Ground-state phase diagram of the Ising model on the 1/5-depleted square lattice

The infinite 1/5-depleted square lattice consists of the integer points (x, y) with x + 2y not divisible by 5, with metric R² = x² + y². Each site has a spin σ = ±1, and H = Σ J σᵢσⱼ − Σ h σᵢ, counting each pair once, with couplings labelled by symmetry class.

class | R² | example | pairs per site
1 | 1 | (1,0) to (2,0) | 1
1′ | 1 | (0,1) to (1,1) | 1/2
2′ | 2 | (1,0) to (2,1), ends share 2 class-1 neighbours | 1/2

Bound the ground-state energy per site, E₀, for all real J₁, J₁′, J₂′ and h.

With spatial averages M = ⟨σ⟩ and C = ⟨σᵢσⱼ⟩, the energy per site is E = −hM + J₁C₁ + (1/2)J₁′C₁′ + (1/2)J₂′C₂′. An inequality that holds in every state of a small cluster can be averaged over all the cluster's symmetry images. That makes it a linear constraint on these moments in any configuration, periodic or not. Below, a, b, c, … are the values on a cluster's sites, in order, and brackets give the classes of their pairs. A star marks the image under reversal of all spins.

On the pair a (1,0), b (2,1) [in class 2′], L₁ = ⟨(1−a)(1−b)⟩ = 1 − 2M + C₂′ ≥ 0.
On (0,1), (1,1) [in class 1′], L₂ = ⟨(1−a)(1−b)⟩ = 1 − 2M + C₁′ ≥ 0.
On (1,0), (2,0) [in class 1], L₃ = ⟨(1−a)(1−b)⟩ = 1 − 2M + C₁ ≥ 0.
On the right triangle a (1,0), b (2,0), c (1,1) [ab, ac in class 1; bc in 2′], ⟨(b+c−a)²⟩ = 3 − 4C₁ + 2C₂′ ≥ 1, as the sum is odd, so L₄ = 1 − 2C₁ + C₂′ ≥ 0.
On the square a (1,0), b (2,0), c (1,1), d (2,1) [ab, ac, bd, cd in 1; ad, bc in 2′], ⟨(a+b+c+d−1)²⟩ = 5 − 8M + 8C₁ + 4C₂′ ≥ 1, so L₅ = 1 − 2M + 2C₁ + C₂′ ≥ 0.

These and their starred images, with the obvious 1 − C₁′ ≥ 0 and 1 − C₂′ ≥ 0, enclose a polytope with 11 vertices, listed here up to reversal. As E is linear, its least value at a vertex bounds E₀ from below.

vertex | k with Lₖ = 0 | M | C₁ | C₁′ | C₂′ | E
I | 1, 2, 3, 4 | 1 | 1 | 1 | 1 | (2J₁ + J₁′ + J₂′ − 2h)/2
II | 1, 2, 3, 5 | 1/2 | 0 | 0 | 0 | −h/2
III | 1, 1*, 2, 2*, 4, 5, 5* | 0 | 0 | −1 | −1 | (−J₁′ − J₂′)/2
IV | 3, 3*, 5, 5* | 0 | −1 | 1 | 1 | (J₁′ + J₂′ − 2J₁)/2
V | 1, 3, 5 | 1/2 | 0 | 1 | 0 | (J₁′ − h)/2
VI | 2, 2*, 4 | 0 | 1 | −1 | 1 | (2J₁ − J₁′ + J₂′)/2
VII | 1, 1*, 4, 5, 5* | 0 | 0 | 1 | −1 | (J₁′ − J₂′)/2
VIII | 2, 2*, 3, 3*, 5, 5* | 0 | −1 | −1 | 1 | (J₂′ − 2J₁ − J₁′)/2

Periodic structures realize these:
I: σ = +1 everywhere.
II: σ = −1 only where 2x − y ≡ 2 mod 5 (4-site cell).
III: σ = −1 only where 2x − y ≡ 2, 4 mod 5 (4-site cell).
IV: σ = −1 only where 2x − y ≡ 1, 4 mod 5 (4-site cell).
V: σ = −1 only where 3x + y ≡ 1, 4 mod 10 (8-site cell).
VI: σ = −1 only where 3x + y ≡ 1, 2, 8, 9 mod 10 (8-site cell).
VII: σ = −1 only where 3x + y ≡ 1, 2, 3, 4 mod 10 (8-site cell).
VIII: σ = −1 only where x + y ≡ 0 mod 2 (8-site cell).

As all 11 are realized, the bound is always exact. A realized vertex is a ground state wherever no adjacent vertex (in brackets) is lower, for example:
VI: J₁′ ≥ h (I), J₁′ + h ≥ 0 (I*), J₁ + J₂′ ≤ 0 (III), J₁ ≤ 0 (VIII).
VII: J₁ + J₂′ ≥ h (I), J₁ + J₂′ + h ≥ 0 (I*), J₁′ ≤ 0 (III), J₂′ ≥ J₁ (IV), J₂′ ≥ h (V), J₂′ + h ≥ 0 (V*).
VIII: 2J₁ + J₁′ ≥ h (I), 2J₁ + J₁′ + h ≥ 0 (I*), 2J₁ + J₁′ ≥ J₂′ + h (II), 2J₁ + J₁′ + h ≥ J₂′ (II*), J₁ ≥ J₂′ (III), J₁′ ≥ 0 (IV), J₁ ≥ 0 (VI).

The last table starts from the box in which each moment has its own range, and admits the Lₖ by cluster size. It counts the region's vertices and those that a structure realizes. The searches whose results were kept took under 0.01 s, with candidate clusters and inequalities already listed.

inequalities | vertices | realized | relative volume
none | 16 | 2 | 6.62
up to 2 sites | 9 | 5 | 1.66
up to 3 sites | 9 | 7 | 1.24
up to 4 sites | 11 | 11 | 1.00